A quantum dot of twelve unit cubes in three layers

Layer 1:
· · · ·
· A · ·
B · · ·
C · · ·

Layer 2:
· · · ·
· D E F
G H I ·
· · · ·

Layer 3:
· J · ·
· K · L
· · · ·
· · · ·

Layers are stacked along z, with x to the right and y up the page. Bound the lowest eigenvalue λ of the continuum −∇² in the union of A to L, with ψ = 0 on its surface. Where is the coarse lower bound's slack?

Bounds are rounded outwards (lower ones down, upper ones up). Gaps come from the printed bounds.

Enlarging the dot lowers λ, so the enclosing 4×4×3 box gives λ ≥ π²(1/16 + 1/16 + 1/9) ≥ 2.330. The ball of the same volume 12, with a radius just under 1.4203, lies lower too (Faber–Krahn), so λ ≥ π²/1.4203² ≥ 4.892. Along a wall-to-wall chord of length ℓ, the kinetic energy is at least π²/ℓ² per unit probability. Summed over the axis-parallel chords through a point, 1/ℓ² is 1/9 + 1/9 + 1/4 = 17/36 in D; 1/9 + 1/4 + 1 = 49/36 in E, F, G, H, I and K; 1/4 + 1/4 + 1 = 3/2 in B; 1/9 + 1 + 1 = 19/9 in A; 1/4 + 1 + 1 = 9/4 in C, J and L. So λ ≥ 17π²/36 ≥ 4.660.

A plane section, which costs at least its own lowest level (certified separately), can replace two of the chords. Each cube then pays for its section and for the chord normal to it.

normal | sections and their lower bounds | a cheapest cube | λ ≥
x | ADHJK 7.68; BCG 9.58; EI, FL 12.33 | D: 7.68 + π²/9 | 8.77
y | ADEFKL 7.94; BGHI 9.35; C, J 19.73 | D: 7.94 + π²/4 | 10.40
z | DEFGHI 4.49; BC, JK 12.33; A, L 19.73 | D: 4.49 + π²/9 | 5.58

The inscribed 2×2×1 box DEHI gives λ ≤ 3π²/2 ≤ 14.81. A better trial state mixes the normalized ground states of three boxes, each extended by zero: u₁ on DEHI (2×2×1, level 14.81), u₂ on ADK (1×1×3, level 20.84) and u₃ on DEF (3×1×1, level 20.84). Where they overlap, (∫uᵢuⱼ, ∫∇uᵢ·∇uⱼ) is (0.258, 1.56) for u₁u₂; (0.486, 6.54) for u₁u₃; (0.256, 3.10) for u₂u₃. These are rounded to the safe side, and ψ = 10u₁ + 3u₂ + u₃ has ∫ψ² ≥ 136.736 and ∫|∇ψ|² ≤ 1932.4, so λ ≤ 14.14.

Hersch's method gives each shared face its own number p, and adds p∫ψ² over that face to the energy on one side and −p∫ψ² on the other, which changes nothing in total. Each cube then separates into intervals with these Robin coefficients at their ends (∞ at walls), and λ is at least the lowest cube's level. The table gives each interval's two coefficients and its ground state, with rounded constants and coordinates measured within the cube, and adds up the exact levels, each rounded down.

cube | x ends: ground state | y | z | level ≥
A | (∞, ∞): sin(πx) | (∞, ∞): sin(πy) | (∞, −2.8): sinh(2.78z) | 9.86 + 9.86 − 7.72 = 12.00
B | (∞, ∞): sin(πx) | (2.8, ∞): sin(2.43(1−y)) | (∞, −2): sinh(1.92z) | 9.86 + 5.89 − 3.67 = 12.08
C | (∞, ∞): sin(πx) | (∞, −2.8): sinh(2.78y) | (∞, ∞): sin(πz) | 9.86 − 7.72 + 9.86 = 12.00
D | (∞, 1.4): sin(2.15x) | (0.9, ∞): sin(1.99(1−y)) | (2.8, 2): sin(1.82z + 0.58) | 4.61 + 3.97 + 3.32 = 11.90
E | (−1.4, 2): sinh(1.37(1−x) + 0.83) | (0.8, ∞): sin(1.96(1−y)) | (∞, ∞): sin(πz) | −1.87 + 3.83 + 9.86 = 11.82
F | (−2, ∞): sinh(1.92(1−x)) | (∞, ∞): sin(πy) | (∞, 2.8): sin(2.43z) | −3.67 + 9.86 + 5.89 = 12.08
G | (∞, −1.9): sinh(1.80x) | (∞, ∞): sin(πy) | (2, ∞): sin(2.29(1−z)) | −3.24 + 9.86 + 5.23 = 11.85
H | (1.9, 0.5): cos(1.32x − 0.96) | (∞, −0.9): sin(0.542y) | (∞, ∞): sin(πz) | 1.75 + 0.29 + 9.86 = 11.90
I | (−0.5, ∞): sin(1.17(1−x)) | (∞, −0.8): sin(0.759y) | (∞, ∞): sin(πz) | 1.35 + 0.57 + 9.86 = 11.78
J | (∞, ∞): sin(πx) | (−2.8, ∞): sinh(2.78(1−y)) | (∞, ∞): sin(πz) | 9.86 − 7.72 + 9.86 = 12.00
K | (∞, ∞): sin(πx) | (∞, 2.8): sin(2.43y) | (−2, ∞): sinh(1.92(1−z)) | 9.86 + 5.89 − 3.67 = 12.08
L | (∞, ∞): sin(πx) | (∞, ∞): sin(πy) | (−2.8, ∞): sinh(2.78(1−z)) | 9.86 + 9.86 − 7.72 = 12.00

Hence λ ≥ 11.78, set by I, which beats the planes' 10.40. Subdividing tightens this. Each row below uses the optimal p on its grid for the lower bound, and Rayleigh–Ritz with piecewise triquadratic functions for the upper one. Graded parts grow as 1:3:5 from both ends.

parts per side | numbers p | functions | lower | upper | gap/upper | time
1 | 12 | 25 | 11.91 | 13.42 | 11% | 20 ms
2 equal | 192 | 435 | 12.19 | 13.17 | 7.4% | 40 ms
4 equal | 1920 | 4711 | 12.58 | 13.04 | 3.5% | 0.4 s
4 graded | 1920 | 4711 | 12.71 | 13.02 | 2.4% | 0.5 s
6 graded | 6912 | 17435 | 12.83 | 12.99 | 1.2% | 2.4 s

With undivided cubes, the best p makes all 12 levels equal, and their Lagrange multipliers act as probabilities. On the best trial state the 12 inequalities have a total slack of 12.99 − 11.91 ≈ 1.1. The shares, uncertified, are:

cube | multiplier | trial probability | slack
D | 42.1% | 41.6% | 58.7%
H | 20.4% | 20.7% | 14.0%
E | 16.5% | 19.2% | 6.9%
I | 9.0% | 12.3% | 0.9%
K | 5.5% | 2.8% | 10.4%
A | 2.8% | 2.0% | 4.7%
G | 2.0% | 0.7% | 2.6%
F | 0.5% | 0.5% | 1.1%
J | 0.7% | 0.1% | 0.4%
the other three together | 0.5% | 0.1% | 0.3%